CF¹³⁺ at a bond length of 0.18: a two-sided bound from Temple's inequality, with a James–Coolidge function

Electrons 1 and 2 move around two fixed nuclei on the z axis: A, of charge 9, at z = −0.09, and B, of charge 6, at z = 0.09. Electron 1's distances from them are a₁ and b₁, electron 2's are a₂ and b₂, u is the distance between the electrons, and ∇ acts on the coordinates of both. E is the ground-state energy. In atomic units, without the constant Coulomb energy between A and B,
  H = −∇²/2 + V, with V = −9/a₁ − 9/a₂ − 6/b₁ − 6/b₂ + 1/u.
The task is to bound E from both sides, without a basis set. Proved bounds are rounded outwards at each step, starting from unrounded values, and the window comes from the printed bounds.

Use the prolate spheroidal coordinates λ₁ = (a₁ + b₁)/0.18 and μ₁ = (a₁ − b₁)/0.18, let p₁ = λ₁² − μ₁², and likewise for electron 2, so that V = 1/u − 500λ₁/(3p₁) − 500λ₂/(3p₂) + 100μ₁/(3p₁) + 100μ₂/(3p₂). The ground state is unique and positive, so it is a function of λ₁, μ₁, λ₂, μ₂ and u that is symmetric in 1 and 2. With Δ = ∇²,
  |∇λ₁|² = 10000(λ₁² − 1)/(81p₁), |∇μ₁|² = 10000(1 − μ₁²)/(81p₁), |∇u|² = 2, Δλ₁ = 20000λ₁/(81p₁), Δμ₁ = −20000μ₁/(81p₁), Δu = 4/u,
  ∇λ₁·∇u = (λ₁(p₁ − λ₂² − μ₂² + 10000u²/81) + 2λ₂μ₁μ₂)/(2up₁),
  ∇μ₁·∇u = −(μ₁(−p₁ − λ₂² − μ₂² + 10000u²/81) + 2λ₁λ₂μ₂)/(2up₁),
and likewise with 1 and 2 exchanged. The other products of gradients are 0.

Let E₁ be the next level among states of this form. On these states (H − E)(H − E₁) ≥ 0, as no level lies between. For a trial state with mean ⟨H⟩ < E₁ and variance σ² = ⟨H²⟩ − ⟨H⟩², that gives
  ⟨H⟩ − σ²/(E₁ − ⟨H⟩) ≤ E ≤ ⟨H⟩ (Temple's inequality).
E₁ may be replaced by a proved lower bound that is still above ⟨H⟩, but not by a variational estimate, which is too high. So first bound E₁ from below.

Leaving out the repulsion can only lower each level, and leaves sums of two orbital energies. The two orbitals have opposite angular momenta about the axis, and a larger angular momentum costs more. The lowest such state of this form is 1σ², and every other is at least as high as 1σ2σ or 1π².

To bound the orbital energies from below, let T = (k² − ∇²)/2 for one electron, and let −U be its attraction to the nuclei. By the Birman–Schwinger principle, it has as many levels below −k²/2 as kT⁻¹U has eigenvalues above k. For one nucleus of charge Z, that operator's eigenvalues are Z/n, and its eigenfunctions are the Sturmians of shell n, which are hydrogen-like orbitals that all have the exponent k. Keep the shells n ≤ N on each nucleus, and raise its other eigenvalues to Z/(N + 1). The result is the constant 15/(N + 1) plus an operator of finite rank, whose eigenvalues come from the Sturmians' overlaps, such as (1 + kR) exp(−kR) for two 1s Sturmians a distance R apart. Solving for k, separately for each parity in x and y, gives these lower bounds:
  orbital | N = 1 | N = 2 | N = 3
  1σ | −80.52 | −76.64 | −75.77
  2σ | −42.80 | −35.75 | −34.43
  1π | −28.14 | −26.20 | −25.98
Those for N = 3 were verified in interval arithmetic. They give −110.20 for 1σ2σ and −51.96 for 1π², which proves E₁ ≥ −110.2.

Now take ψ = P exp(−S), with P a polynomial and S = α(λ₁ + λ₂) + β(μ₁ + μ₂). Then
  Hψ = (WP + ∇S·∇P − ΔP/2) exp(−S), with W = V + ΔS/2 − |∇S|²/2.
If every term of P has a factor 1 + u/2 or u², the pole 1/u cancels. The variance is the mean square of Hψ/ψ − ⟨H⟩, the deviation of the local energy. The tables of regions show where that is large, but do not steer the search. Each round screens the unused terms in a fixed list of 46, with rough integrals and exponents. It shortlists the three that look best and, at random, up to three that look poorer, optimizes these more accurately, and keeps whichever gives the least σ². From round 4 on, it also keeps the runner-up, not counting near-ties, if that cuts σ² by a further 12% or so. For each state that is kept, P is optimized again after S is rounded. These rounds are only computed, and the last state is then treated rigorously.

Start with S = 1.03(λ₁ + λ₂) + 0.49(μ₁ + μ₂) and P = 1 + u/2.
Then ⟨H⟩ ≈ −142.8 and σ² ≈ 350. Temple's correction is about 350/33 ≈ 11.

Round 1. Of five regions, which may overlap, these have the largest shares of the variance:
  region | probability | share of σ² | mean deviation there
  an electron within 0.03 of a nucleus | 4% | 53% | −30
  an electron over 0.2 from both nuclei | 30% | 17% | 1
  μ₁μ₂ < −0.4 | 7% | 32% | −22
With the parameters that minimize σ² for each shortlisted term:
  term | its coefficient | ⟨H⟩ | σ²
  u²(λ₁ + λ₂) | no gain (meaning under about 1%)
  (1 + u/2)(μ₁² + μ₂²) | 0.21 | −144.07 | 14.7
  u² | no gain
  (1 + u/2)(λ₁μ₂² + λ₂μ₁²) | 0.081 | −143.94 | 85.3
  (1 + u/2)(λ₁μ₁² + λ₂μ₂²) | 0.18 | −143.77 | 83.0
Keep (1 + u/2)(μ₁² + μ₂²). Rounded, S = 1.02(λ₁ + λ₂) + 0.3(μ₁ + μ₂) and P = (1 + u/2)(1 + 0.2(μ₁² + μ₂²)).
Then ⟨H⟩ ≈ −144.08 and σ² ≈ 15. Temple's correction is about 15/34 ≈ 0.44.

Round 2. Of five regions, which may overlap, these have the largest shares of the variance:
  region | probability | share of σ² | mean deviation there
  u < 0.1 | 10% | 23% | −3
  an electron within 0.03 of a nucleus | 4% | 23% | within ±0.5
  an electron over 0.2 from both nuclei | 30% | 28% | 1.6
With the parameters that minimize σ² for each shortlisted term:
  term | its coefficient | ⟨H⟩ | σ²
  u⁴ | −1.2 | −144.09 | 13.4
  (1 + u/2)(μ₁³ + μ₂³) | 0.022 | −144.08 | 11.4
  u²(λ₁μ₁² + λ₂μ₂²) | −0.13 | −144.09 | 13.2
  u²(λ₁ + λ₂) | −0.10 | −144.11 | 11.0
  u² | −0.73 | −144.12 | 9.45
  u³(λ₁μ₂ + λ₂μ₁) | no gain
Keep u². Rounded, S = λ₁ + λ₂ + 0.3(μ₁ + μ₂) and P = (1 + u/2)(1 + 0.21(μ₁² + μ₂²)) − 0.8u².
Then ⟨H⟩ ≈ −144.11 and σ² ≈ 9.6. Temple's correction is about 9.6/34 ≈ 0.28.

Round 3. Of five regions, which may overlap, these have the largest shares of the variance:
  region | probability | share of σ² | mean deviation there
  an electron within 0.03 of a nucleus | 4% | 33% | within ±0.5
  an electron over 0.2 from both nuclei | 30% | 28% | 1.1
  μ₁μ₂ < −0.4 | 10% | 21% | −1.4
With the parameters that minimize σ² for each shortlisted term:
  term | its coefficient | ⟨H⟩ | σ²
  u²(λ₁²μ₂ + λ₂²μ₁) | no gain
  (1 + u/2)(μ₁³ + μ₂³) | 0.020 | −144.12 | 6.42
  (1 + u/2)(λ₁μ₂ + λ₂μ₁) | −0.0045 | −144.12 | 9.26
  u³(μ₁³ + μ₂³) | 0.36 | −144.12 | 8.65
  u²(μ₁³ + μ₂³) | 0.20 | −144.12 | 7.76
Keep (1 + u/2)(μ₁³ + μ₂³). Rounded, S = 1.004(λ₁ + λ₂) + 0.319(μ₁ + μ₂) and P = (1 + u/2)(1 + 0.21(μ₁² + μ₂²) + 0.02(μ₁³ + μ₂³)) − 0.7u².
Then ⟨H⟩ ≈ −144.12 and σ² ≈ 6.5. Temple's correction is about 6.5/34 ≈ 0.19.

Round 4. Of five regions, which may overlap, these have the largest shares of the variance:
  region | probability | share of σ² | mean deviation there
  an electron within 0.03 of a nucleus | 4% | 32% | within ±0.5
  an electron over 0.2 from both nuclei | 30% | 27% | 1.1
  μ₁μ₂ > 0.4 | 14% | 33% | −0.1
With the parameters that minimize σ² for each shortlisted term:
  term | its coefficient | ⟨H⟩ | σ²
  (1 + u/2)(λ₁³ + λ₂³) | −0.00052 | −144.13 | 6.03
  u³(μ₁²μ₂ + μ₁μ₂²) | no gain
  μ₁μ₂u² | −0.30 | −144.13 | 5.85
One more, within 2% of the best, is left out of the table.
Keep μ₁μ₂u². Rounded, S = 1.004(λ₁ + λ₂) + 0.321(μ₁ + μ₂) and P = (1 + u/2)(1 + 0.21(μ₁² + μ₂²) + 0.02(μ₁³ + μ₂³)) − 0.8u² − 0.3μ₁μ₂u².
Then ⟨H⟩ ≈ −144.13 and σ² ≈ 5.9. Temple's correction is about 5.9/34 ≈ 0.17.

Round 5. Of five regions, which may overlap, these have the largest shares of the variance:
  region | probability | share of σ² | mean deviation there
  an electron within 0.03 of a nucleus | 4% | 33% | 1
  an electron over 0.2 from both nuclei | 30% | 32% | 0.8
  μ₁μ₂ > 0.4 | 14% | 29% | within ±0.05
With the parameters that minimize σ² for each shortlisted term:
  term | its coefficient | ⟨H⟩ | σ²
  u²(μ₁² + μ₂²) | −0.16 | −144.13 | 5.39
  u²(μ₁ + μ₂) | 0.065 | −144.13 | 5.78
  λ₁λ₂u² | no gain
  u⁴ | no gain
Two more, within 2% of the best, are left out of the table.
Keep u²(μ₁² + μ₂²). Rounded, S = λ₁ + λ₂ + 0.32(μ₁ + μ₂) and P = (1 + u/2)(1 + 0.22(μ₁² + μ₂²) + 0.02(μ₁³ + μ₂³)) − 0.8u² − 0.4μ₁μ₂u² − 0.2u²(μ₁² + μ₂²).
Then ⟨H⟩ ≈ −144.13 and σ² ≈ 5.6. Temple's correction is about 5.6/34 ≈ 0.16.

Round 6. With the parameters that minimize σ² for each shortlisted term:
  term | its coefficient | ⟨H⟩ | σ²
  λ₁λ₂(1 + u/2) | no gain
  (1 + u/2)(λ₁² + λ₂²) | −0.0045 | −144.14 | 4.71
  λ₁λ₂u² | no gain
  (1 + u/2)(λ₁³ + λ₂³) | −0.00056 | −144.13 | 4.96
  (1 + u/2)(μ₁²μ₂ + μ₁μ₂²) | −0.0075 | −144.13 | 5.19
  u³(λ₁μ₂ + λ₂μ₁) | no gain
Keep (1 + u/2)(λ₁² + λ₂²). Rounded, S = 0.99(λ₁ + λ₂) + 0.32(μ₁ + μ₂) and P = (1 + u/2)(1 + 0.21(μ₁² + μ₂²) + 0.02(μ₁³ + μ₂³) − 0.005(λ₁² + λ₂²)) − 0.53u² − 0.34μ₁μ₂u² − 0.2u²(μ₁² + μ₂²).
Then ⟨H⟩ ≈ −144.14 and σ² ≈ 4.9. Temple's correction is about 4.9/34 ≈ 0.14.

Round 7. Of five regions, which may overlap, these have the largest shares of the variance:
  region | probability | share of σ² | mean deviation there
  u < 0.1 | 10% | 25% | −1.2
  an electron within 0.03 of a nucleus | 4% | 39% | −1
  μ₁μ₂ > 0.4 | 14% | 30% | −0.1
With the parameters that minimize σ² for each shortlisted term:
  term | its coefficient | ⟨H⟩ | σ²
  u³(μ₁²μ₂ + μ₁μ₂²) | no gain
  u²(λ₁μ₁ + λ₂μ₂) | no gain
  u²(λ₁μ₂² + λ₂μ₁²) | no gain
  u³ | 0.74 | −144.14 | 4.36
Two more, within 2% of the best, are left out of the table.
Keep u³. Rounded, S = 0.99(λ₁ + λ₂) + 0.32(μ₁ + μ₂) and P = (1 + u/2)(1 + 0.21(μ₁² + μ₂²) + 0.02(μ₁³ + μ₂³) − 0.005(λ₁² + λ₂²)) − 0.8u² − 0.3μ₁μ₂u² − 0.2u²(μ₁² + μ₂²) + 0.7u³.
Then ⟨H⟩ ≈ −144.14 and σ² ≈ 4.5. Temple's correction is about 4.5/34 ≈ 0.13.

Round 8. With the parameters that minimize σ² for each shortlisted term:
  term | its coefficient | ⟨H⟩ | σ²
  (1 + u/2)(λ₁²μ₂ + λ₂²μ₁) | no gain
  (1 + u/2)(λ₁μ₁² + λ₂μ₂²) | −0.0097 | −144.14 | 4.13
  u²(μ₁³ + μ₂³) | no gain
  u²(λ₁μ₁μ₂ + λ₂μ₁μ₂) | 0.12 | −144.14 | 3.94
  μ₁μ₂u³ | 0.97 | −144.14 | 4.15
  λ₁λ₂u² | no gain
Keep u²(λ₁μ₁μ₂ + λ₂μ₁μ₂). Rounded, S = 0.99(λ₁ + λ₂) + 0.32(μ₁ + μ₂) and P = (1 + u/2)(1 + 0.21(μ₁² + μ₂²) + 0.02(μ₁³ + μ₂³) − 0.006(λ₁² + λ₂²)) − 0.9u² − 0.8μ₁μ₂u² − 0.2u²(μ₁² + μ₂²) + 0.9u³ + 0.12u²(λ₁μ₁μ₂ + λ₂μ₁μ₂).
Then ⟨H⟩ ≈ −144.14 and σ² ≈ 4.0. Temple's correction is about 4.0/34 ≈ 0.12.

Round 9. Of five regions, which may overlap, these have the largest shares of the variance:
  region | probability | share of σ² | mean deviation there
  u < 0.1 | 10% | 25% | 0.1
  an electron within 0.03 of a nucleus | 5% | 39% | within ±0.5
  μ₁μ₂ > 0.4 | 14% | 28% | 0.2
With the parameters that minimize σ² for each shortlisted term:
  term | its coefficient | ⟨H⟩ | σ²
  u²(λ₁μ₂² + λ₂μ₁²) | no gain
  (1 + u/2)(μ₁²μ₂ + μ₁μ₂²) | −0.0067 | −144.14 | 3.76
  u⁴(μ₁ + μ₂) | no gain
  (1 + u/2)(λ₁ + λ₂) | 0.085 | −144.14 | 3.33
  (1 + u/2)(λ₁μ₁² + λ₂μ₂²) | −0.0091 | −144.14 | 3.74
Keep (1 + u/2)(λ₁ + λ₂). Rounded, S = 1.04(λ₁ + λ₂) + 0.32(μ₁ + μ₂) and P = (1 + u/2)(1 + 0.25(μ₁² + μ₂²) + 0.024(μ₁³ + μ₂³) − 0.012(λ₁² + λ₂²) + 0.085(λ₁ + λ₂)) − 1.3u² − μ₁μ₂u² − 0.07u²(μ₁² + μ₂²) + 1.2u³ + 0.15u²(λ₁μ₁μ₂ + λ₂μ₁μ₂).
Then ⟨H⟩ ≈ −144.14 and σ² ≈ 3.4. Temple's correction is about 3.4/34 ≈ 0.10.

Round 10. With the parameters that minimize σ² for each shortlisted term:
  term | its coefficient | ⟨H⟩ | σ²
  (1 + u/2)(λ₁μ₂² + λ₂μ₁²) | 0.016 | −144.14 | 3.00
  u³(λ₁ + λ₂) | no gain
  (1 + u/2)(λ₁³ + λ₂³) | 0.0019 | −144.14 | 3.06
  (1 + u/2)(μ₁²μ₂ + μ₁μ₂²) | −0.0097 | −144.14 | 3.07
Keep (1 + u/2)(λ₁μ₂² + λ₂μ₁²). Rounded, S = 1.08(λ₁ + λ₂) + 0.32(μ₁ + μ₂) and P = (1 + u/2)(1 + 0.27(μ₁² + μ₂²) + 0.03(μ₁³ + μ₂³) − 0.013(λ₁² + λ₂²) + 0.16(λ₁ + λ₂) + 0.017(λ₁μ₂² + λ₂μ₁²)) − 1.6u² − 1.3μ₁μ₂u² − 0.2u²(μ₁² + μ₂²) + 1.5u³ + 0.2u²(λ₁μ₁μ₂ + λ₂μ₁μ₂).
Then ⟨H⟩ ≈ −144.14 and σ² ≈ 3.1. Temple's correction is about 3.1/34 ≈ 0.091.
One more round still finds a gain, but only 10 rounds were planned, so stop here.

For the last state kept, Neumann's expansion of 1/u reduces the integrals to one dimension, where they were enclosed in interval arithmetic. One term of (Hψ)² has a factor 1/u², which that expansion can't treat. It is the square of a vector's component along the line between the electrons, and where they are close it was bounded by the whole vector's square, which adds a little to the variance. The result is ⟨H⟩ ≈ −144.14053 and σ² ≤ 3.08. Temple's correction is at most 3.08/33.9 ≤ 0.0909, which proves −144.2315 ≤ E ≤ −144.1405, a window of 0.091.